Enclosing the natural occupation numbers of hydrogen selenide

Hydrogen selenide, H₂Se, lies in the yz plane, with z pointing from Se along the bisector of its two equal bonds. It has Se–H = 1.48 Å and ∠HSeH = 91°. Ĥ is the Coulomb Hamiltonian of 8 electrons (28 more are frozen) in 6 orbitals: 8a₁² 4b₂² 9a₁² 4b₁² of Hartree–Fock (RHF) in cc-pVDZ, and the 2 virtual combinations closest to the STO-3G space. Its rounded integrals define a finite-basis problem, not the continuum one. Energies are in mEh, with totals counted from E(RHF) = −2400.971 Eh. The Fock levels are 8a₁ −925 (77% on Se), 4b₂ −547 (53% on H), 9a₁ −474 (76% on Se), 4b₁ −356 (100% on Se), 5b₂ 288 (52% on Se) and 10a₁ 380 (54% on H). Percentages are uncertified weights of orbitals on sets of like atoms and, below, of vectors in excitations i → a of the RHF determinant (only the largest are listed).

ψ is the lowest of 37 ¹A₁ states (in C₂v), and n₁ ≥ … ≥ n₆ are the eigenvalues of its spin-summed one-electron density matrix. Given sharp floors L under its energy and β under the next level, bound them from the energies E and occupations of trial states φ: the normalized Møller–Plesset wavefunctions through a given order. Bounds are rounded outwards. Widths are taken from the printed bounds; other table entries, intermediate steps and diagnostics use unrounded values.

As an exception, sums of occupations come from their rounded bounds. The margin (±) from Weyl's inequality is rounded up.

The second ¹A₁ level (50% 9a₁ → 10a₁), rounded down, is β = 479. A verified Cholesky factorization of Ĥ − β plus a rank-one term proves that only ψ lies below it (this step needs the whole matrix, and is not timed below). A converged Temple bound gives L ≈ −34.690. By Eckart, the angle between φ and ψ has sin²θ ≤ (E − L)/(β − L). Half of any orbital's occupation is a probability, sin²α, and no measurement separates two states by more than their angle, so α moves by at most θ. By min–max this holds for each n_k.

Order 2 lies 0.76350 above L, so θ ≤ arcsin √(0.76350/513.690) ≈ 0.03857. Its n₅ = 0.0254 has α = 0.1129, so ψ's lies between 2 sin²(0.1129 − θ) and 2 sin²(0.1129 + θ), in [0.011, 0.046]. Its n₄ = 1.9772 has α = 1.4638, so ψ's lies between 2 sin²(1.4638 − θ) and 2 sin²(1.4638 + θ), in [1.957, 1.991]. Weyl's inequality with the trace distance gives only n₅ = 0.0254 ± 0.0772, which does not even prove it positive. The last column divides by the uncertified true n₅ = 0.0338.
φ | dimension | ms to find φ | E − L | θ ≤ | true θ (uncertified) | n₄ of φ | of ψ | n₅ of φ | of ψ | width/n₅
RHF | 1 | <0.1 | 34.7 | 0.263 | 0.17 | 2 | [1.864, 2] | 0 | [0, 0.136] | 4.0
order 1 | 18 | 0.9 | 4.72 | 0.0961 | 0.067 | 1.9877 | [1.939, 2] | 0.0142 | [0, 0.065] | 1.9
order 2 | 37 | 1 | 0.763 | 0.0386 | 0.027 | 1.9772 | [1.957, 1.991] | 0.0254 | [0.011, 0.046] | 1.0
order 3 | 37 | 2 | 0.132 | 0.0161 | 0.011 | 1.9723 | [1.964, 1.980] | 0.0304 | [0.023, 0.039] | 0.47
order 4 | 37 | 2 | 0.0236 | 0.00679 | 0.0049 | 1.9703 | [1.9669, 1.9736] | 0.0325 | [0.0291, 0.0360] | 0.20
order 6 | 37 | 2 | 0.000794 | 0.00125 | 0.00090 | 1.9693 | [1.9686, 1.9700] | 0.0336 | [0.0329, 0.0343] | 0.041

With order 6's θ ≤ 0.00125:
occupation | φ's natural orbital | in φ | α | in ψ
n₁ | 100% 4b₁ | 1.9991 | 1.5498 | [1.99900, 1.99922]
n₂ | 87% 8a₁ | 1.9975 | 1.5357 | [1.99735, 1.99771]
n₃ | 87% 9a₁ | 1.9738 | 1.4561 | [1.9732, 1.9744]
n₄ | 100% 4b₂ | 1.9693 | 1.4466 | [1.9686, 1.9700]
n₅ | 100% 5b₂ | 0.0336 | 0.1300 | [0.0329, 0.0343]
n₆ | 100% 10a₁ | 0.0266 | 0.1156 | [0.0260, 0.0273]

The weak occupations, from n₅ on, add up to [0.0589, 0.0616], while 8 less the others gives [0.0586, 0.0619]. Between 0.02 and 1.98, a common rule for choosing active orbitals, lie n₃ to n₆, and provably no others. Lowering L by 0.1 would widen n₅ to [0.026, 0.042], by 1 to [0.014, 0.061] and by 10 to [0, 0.141].

Varying Se–H, with new orbitals, order 6 gives:
Se–H | E − L | β − L | θ ≤ | n₄ of φ | of ψ | n₅ of φ | of ψ
1.30 Å | 0.000228 | 634 | 0.000600 | 1.9806 (4b₂) | [1.98033, 1.98081] | 0.0230 (5b₂) | [0.02272, 0.02324]
1.48 Å | 0.000794 | 514 | 0.00125 | 1.9693 (4b₂) | [1.9686, 1.9700] | 0.0336 (5b₂) | [0.0329, 0.0343]
1.70 Å | 0.00322 | 393 | 0.00286 | 1.9468 (4b₂) | [1.9449, 1.9487] | 0.0553 (5b₂) | [0.0534, 0.0572]
2.00 Å | 0.0165 | 272 | 0.00779 | 1.8941 (4b₂) | [1.886, 1.901] | 0.1071 (5b₂) | [0.100, 0.115]
2.40 Å | 0.101 | 165 | 0.0248 | 1.7729 (4b₂) | [1.740, 1.804] | 0.2282 (5b₂) | [0.197, 0.261]

So n₅ rises at each step from 1.30 Å to 2.40 Å.